3-state Potts model on the stacked honeycomb lattice, with J₁, J₂, J₃ and J₃′

The infinite stacked honeycomb lattice consists of the integer points (x, y, z) with x − y not divisible by 3, with metric R² = x² + xy + y² + 2z². Each site has one of 3 colours s, and H = Σ J δ(sᵢ, sⱼ), counting each pair once, with couplings labelled by symmetry class.

class | R² | example | pairs per site
1 | 1 | (1,0,0) to (0,1,0) | 3/2
2 | 2 | (1,0,0) to (1,0,1) | 1
3 | 3 | (0,1,0) to (1,0,1), Δz = ±1 | 3
3′ | 3 | (2,0,0) to (0,1,0), Δz = 0 | 3

Bound the ground-state energy per site, E₀, for (J₁, J₂, J₃, J₃′) = (5, 3, 1, 2), (3, 2, 3, 1) and (6, 4, −1, 1).

With spatial averages P = ⟨δ(sᵢ, sⱼ)⟩, the energy per site is E = (3/2)J₁P₁ + J₂P₂ + 3J₃P₃ + 3J₃′P₃′. An inequality that holds in every state of a small cluster can be averaged over all the cluster's symmetry images. That makes it a linear constraint on these moments in any configuration, periodic or not. Below, a, b, c, … are the values on a cluster's sites, in order, and brackets give the classes of their pairs. Each step adds a constraint that the last optimum violates, and minimizes E again. The steps were picked from a wider search, with the final certificate known.

For (5, 3, 1, 2), E = (15/2)P₁ + 3P₂ + 3P₃ + 6P₃′. Term by term, E ≥ 0 at the moments (P₁, P₂, P₃, P₃′) = (0, 0, 0, 0).
On the centred triangle a (1,−1,0), b (1,0,0), c (2,0,0), d (0,1,0) [ab, bc, bd in class 1; ac, ad, cd in 3′], unit weights give ⟨Σ N²⟩ = 4 + 6P₁ + 6P₃′ ≥ 4+1+1, or L₁ = −1 + 3P₁ + 3P₃′ ≥ 0. Here N is the total weight of the sites of one colour, and 3 integers with a given sum have the least Σ N² when as equal as possible. It was −1 at the last optimum; now linear programming gives E ≥ 2 at (0, 0, 0, 1/3).
On the rectangle a (1,0,0), b (0,1,0), c (1,0,1), d (0,1,1) [ab, cd in 1; ac, bd in 2; ad, bc in 3], unit weights give ⟨Σ N²⟩ = 4 + 4P₁ + 4P₂ + 4P₃ ≥ 4+1+1, or L₂ = −1 + 2P₁ + 2P₂ + 2P₃ ≥ 0. It was −1; now E ≥ 3 at (1/3, 0, 1/6, 0).
On the regular tetrahedron a (1,−1,0), b (2,0,0), c (0,1,0), d (1,0,1) [ad, bd, cd in 3; ab, ac, bc in 3′], unit weights give ⟨Σ N²⟩ = 4 + 6P₃ + 6P₃′ ≥ 4+1+1, or L₃ = −1 + 3P₃ + 3P₃′ ≥ 0. It was −1/2; now E ≥ 25/8 at (1/4, 0, 1/4, 1/12).
On a (1,−1,0), b (1,0,0), c (2,0,0), d (0,1,0), e (1,0,1) [ab, bc, bd in 1; be in 2; ae, ce, de in 3; ac, ad, cd in 3′], unit weights give ⟨Σ N²⟩ = 5 + 6P₁ + 2P₂ + 6P₃ + 6P₃′ ≥ 4+4+1, or L₄ = −2 + 3P₁ + P₂ + 3P₃ + 3P₃′ ≥ 0. It was −1/4; now E ≥ 13/4 at (1/6, 0, 1/3, 1/6).
The certificate is E − 13/4 = (3/2)L₁ + (3/4)L₂ + (1/2)L₄ + P₂, in which no term is negative. From above, a search of periodic cells suggests colour 1 where 7x + 2y + 9z ≡ 1, 2, 8, 16 mod 18; colour 2 for 4, 10, 11, 14; otherwise colour 3 (12-site cell). Per cell 3 of 18, 0 of 12, 12 of 36 and 6 of 36 pairs are alike, which matches the optimum, so E₀ = 13/4.
Relative to the ordering energy (a uniformly random configuration’s energy minus this one’s), 13/2 − 13/4 = 13/4, the gap went 100%, 38%, 7.7%, 3.8%, 0, and dropping one constraint reopens it to 38% (L₁), 7.7% (L₂) or 3.8% (L₄). For general couplings the multipliers are (J₁ − 2J₃)/2 on L₁, (3J₁ − 6J₃′)/4 on L₂, (2J₃ + 2J₃′ − J₁)/2 on L₄ and J₂ + 2J₃′ − J₁ − J₃ on P₂. Varying J₂ alone, the proof holds for J₂ ≥ 2.

For (3, 2, 3, 1), E = (9/2)P₁ + 2P₂ + 9P₃ + 3P₃′. With L₁ to L₄, E ≥ 5/2 at (0, 1/2, 0, 1/2).
On a (1,−1,0), b (1,0,0), c (2,0,0), d (0,1,0), e (1,0,1), with [ab] for δ(a, b), add these lines, whose means follow the arrows:
  2([ab] + [bc] + [bd]) → 6P₁
  2[be] → 2P₂
  2([ae] + [ce] + [de]) → 6P₃
  [ac] + [ad] + [cd] → 3P₃′
Over 3⁵ states the least sum is 3, so L₅ = −3 + 6P₁ + 2P₂ + 6P₃ + 3P₃′ ≥ 0. It was −1/2; now E ≥ 21/8 at (1/4, 1/4, 0, 1/3).
The certificate is E − 21/8 = (3/8)L₂ + (3/4)L₄ + (1/4)L₅ + (9/2)P₃. Take colour 1 at (3,−1,0), (−2,0,0), (1,0,0), (4,0,0), (5,0,0), (0,1,0), (−1,3,0), (2,3,0), (0,4,0), (0,5,0), (0,−2,1), (2,−2,1), (0,−1,1), (3,−1,1), (2,1,1), (6,1,1), (−2,2,1), (1,2,1), (−1,3,1), (1,6,1); colour 2 at (0,−2,0), (2,−2,0), (0,−1,0), (−1,1,0), (3,1,0), (6,1,0), (0,2,0), (1,2,0), (1,6,0), (0,7,0), (−2,0,1), (1,0,1), (2,0,1), (5,0,1), (−1,1,1), (3,1,1), (−2,3,1), (2,3,1), (0,4,1), (0,5,1); otherwise colour 3, with periods (0,0,2), (4,4,0), (−4,8,0) (64-site cell). Per cell 20 of 96, 24 of 64, 0 of 192 and 64 of 192 pairs are alike, and the moments are (5/24, 3/8, 0, 1/3), so 21/8 ≤ E₀ ≤ 43/16. The gap, (3/8)·(1/6) = 1/16, comes from L₂ = 1/6. The search did not close it.
Relative to the ordering energy, 37/6 − 43/16 = 167/48, the gap went 5.4%, 1.8%, and dropping one constraint widens it to 5.4% (L₂) or 5.4% (L₅). Dropping just L₄ costs nothing. The simpler choice of colour 1 at (1,0,0), (0,1,0); colour 2 at (0,2,0), (1,0,1), (0,2,1); otherwise colour 3, with periods (1,1,1), (1,1,−1), (−3,3,1) (8-site cell) has moments (1/12, 1/2, 0, 1/2), so the certificate's nonzero terms are L₂ = 1/6 and L₄ = 1/4, and it lies (3/8)·(1/6) + (3/4)·(1/4) = 1/4 above the lower bound.

For (6, 4, −1, 1), E = 9P₁ + 4P₂ − 3P₃ + 3P₃′. With L₁ to L₅, E ≥ −2 at (0, 0, 1, 1/3).
On (2,0,0), (0,1,0), (1,0,1) [ac, bc in 3; ab in 3′], weights 1, 1, −1 give ⟨Σ N²⟩ = 3 − 4P₃ + 2P₃′ ≥ 1, or L₆ = 1 − 2P₃ + P₃′ ≥ 0. It was −2/3; now E ≥ −1 at (0, 0, 2/3, 1/3).
The certificate is E + 1 = (1/2)L₁ + (3/2)L₆ + (15/2)P₁ + 4P₂. Take colour 1 at (2,0,0), (0,1,0), (1,0,1), (0,2,1); colour 2 at (1,0,0), (1,2,0), (0,1,1), (2,1,1); otherwise colour 3, with periods (0,0,2), (3,−3,0), (0,3,1) (12-site cell). Per cell 0 of 18, 0 of 12, 24 of 36 and 12 of 36 pairs are alike, which matches the optimum, so E₀ = −1.
Relative to the ordering energy, 13/3 + 1 = 16/3, the gap went 19%, 0, and dropping one constraint reopens it to 6.3% (L₁) or 19% (L₆). As P₃′ = 1/3 + (1/3)L₁ − P₁, any configuration within ε of E₀ has 1/3 − (2/15)ε ≤ P₃′ ≤ 1/3 + (2/3)ε.

The searches whose results were kept took 0.6 s.